Temple and Lehmann bounds for a sum of inverse powers in two dimensions, |m| = 1

In the continuum in two dimensions, H = −∇² + V(r) (ħ = 1, mass ½), with V(r) = −4/r + 6/r^(3/2). Bound the lowest level E with |m| = 1, using N-term polynomials in r times r^(3/2) e^(−0.175r) or in r² times r^(3/2) e^(−0.009r²) as reduced radial functions. Errors are relative to the binding energy.

Bounds are rounded outwards (lower ones down, upper ones up), and Temple's parameter ρ is rounded down. Errors and the gap come from the printed numbers.

Temple's bound, E ≥ ⟨H⟩ − σ²/(ρ − ⟨H⟩) with σ² = ⟨H²⟩ − ⟨H⟩², follows from (H − E)(H − ρ) ≥ 0. It needs a ρ above ⟨H⟩ and no higher than the rest of this sector's spectrum. Interval arithmetic shows V ≥ −0.08938 − 1.21/r. That Coulomb potential, a constant plus −b/r with b = 1.21, adds −b²/(2n + 3)² to that constant for n nodes. It therefore has its second level at −0.08938 − (1.21/5)² ≈ −0.14794, so take ρ = −0.148. For reference, node counting gives −0.1746994 < E < −0.1746993. The tables give the N-term Ritz upper bound, that state's variance and Temple bound, and Lehmann's lower bound. Brackets give errors from the middle of the node count's interval.

For u = r^(3/2) e^(−0.175r), Hu/u = 6/r^(3/2) − 3.475/r − 0.030625. ⟨1/r^(3/2)⟩ = 7√35 √π/1600 ≈ 0.04587616 and ⟨1/r⟩ = 7/60 ≈ 0.1166667, so ⟨H⟩ ≈ −0.160785. The square is 36/r³ − 41.7/r^(5/2) + 12.075625/r² − 0.3675/r^(3/2) + 0.21284375/r + 0.000937890625, so ⟨H²⟩ ≈ 0.2572500 − 0.4463750 + 0.2465440 − 0.0168595 + 0.0248318 + 0.0009379 ≈ 0.066329 and σ² ≈ 0.040477. Temple subtracts 0.040477/0.012785 ≈ 3.166.
With u normalized and ru added, the matrices of 1, H and H² are S ≈ [[1, 11.4286], [11.4286, 163.265]], H ≈ [[−0.160785, −1.85888], [−1.85888, −24.0531]] and G ≈ [[0.0663292, 0.308533], [0.308533, 3.7172]]. From the unrounded entries, Ritz's equation is λ² + 0.239334λ + 0.0126155 ≈ 0. Lehmann's bound, the best Temple bound in the span, is the root below ρ of det(G − ρH − λ(H − ρS)), here λ² + 0.470891λ − 0.189337 ≈ 0.
N | Ritz | its σ² | its Temple bound | Lehmann
1 | −0.16078 (8.0%) | 0.04048 | −3.33 (1810%) | −3.33 (1810%)
2 | −0.16095 (7.9%) | 0.03351 | −2.75 (1470%) | −0.731 (318%)
3 | −0.1687 (3.4%) | 0.007188 | −0.516 (195%) | −0.197 (13%)
4 | −0.1732 (0.86%) | 0.000554 | −0.196 (12%) | −0.1813 (3.8%)
6 | −0.17459 (0.063%) | 0.001103 | −0.217 (24%) | −0.1794 (2.7%)
8 | −0.174635 (0.037%) | 0.000515 | −0.194 (11%) | −0.1764 (0.97%)
At N = 8 (90 ms), the Ritz state's innermost 1% of probability carries 98% of σ², and its outermost 1% carries under 1%. The node count's ρ = −0.1116 would take Lehmann's bound to −0.174770 (0.040%).

For u = r^(3/2) e^(−0.009r²), Hu/u = 6/r^(3/2) − 4/r + 0.072 − 0.000324r². ⟨1/r^(3/2)⟩ ≈ 0.0445426, ⟨1/r⟩ = 0.03√5 √π ≈ 0.118900 and ⟨r²⟩ = 1000/9 ≈ 111.111, so ⟨H⟩ ≈ −0.172344. The square is 36/r³ − 48/r^(5/2) + 16/r² + 0.864/r^(3/2) − 0.576/r + 0.005184 − 0.003888√r + 0.002592r − 0.000046656r² + 0.000000104976r⁴, so ⟨H²⟩ ≈ 0.15409417 − 0.38780702 + 0.28800000 + 0.03848480 − 0.06848630 + 0.00518400 − 0.01202650 + 0.02568236 − 0.00518400 + 0.00194400 ≈ 0.0398855 and σ² ≈ 0.010183. Temple subtracts 0.010183/0.024344 ≈ 0.4183.
Adding r²u gives S ≈ [[1, 111.111], [111.111, 18518.5]], H ≈ [[−0.172344, −19.0739], [−19.0739, −2740.25]] and G ≈ [[0.0398855, 3.30025], [3.30025, 429.64]]. From the unrounded entries, Ritz's equation is λ² + 0.274293λ + 0.0175694 ≈ 0. Lehmann's is λ² + 0.278798λ − 0.0171036 ≈ 0.
N | Ritz | its σ² | its Temple bound | Lehmann
1 | −0.17234 (1.4%) | 0.01018 | −0.591 (238%) | −0.591 (238%)
2 | −0.17235 (1.3%) | 0.01057 | −0.607 (247%) | −0.331 (89%)
3 | −0.17237 (1.3%) | 0.0109 | −0.620 (255%) | −0.308 (76%)
4 | −0.1726 (1.2%) | 0.00960 | −0.563 (222%) | −0.262 (50%)
6 | −0.1731 (0.92%) | 0.00752 | −0.473 (171%) | −0.237 (36%)
8 | −0.1735 (0.69%) | 0.00595 | −0.407 (133%) | −0.224 (28%)
At N = 8 (0.1 s), the Ritz state's innermost 1% of probability carries 96% of σ², and its outermost 1% carries under 1%.

With ρ = −0.148, the tables give at best −0.1764 ≤ E ≤ −0.174635, a gap of 1.0%.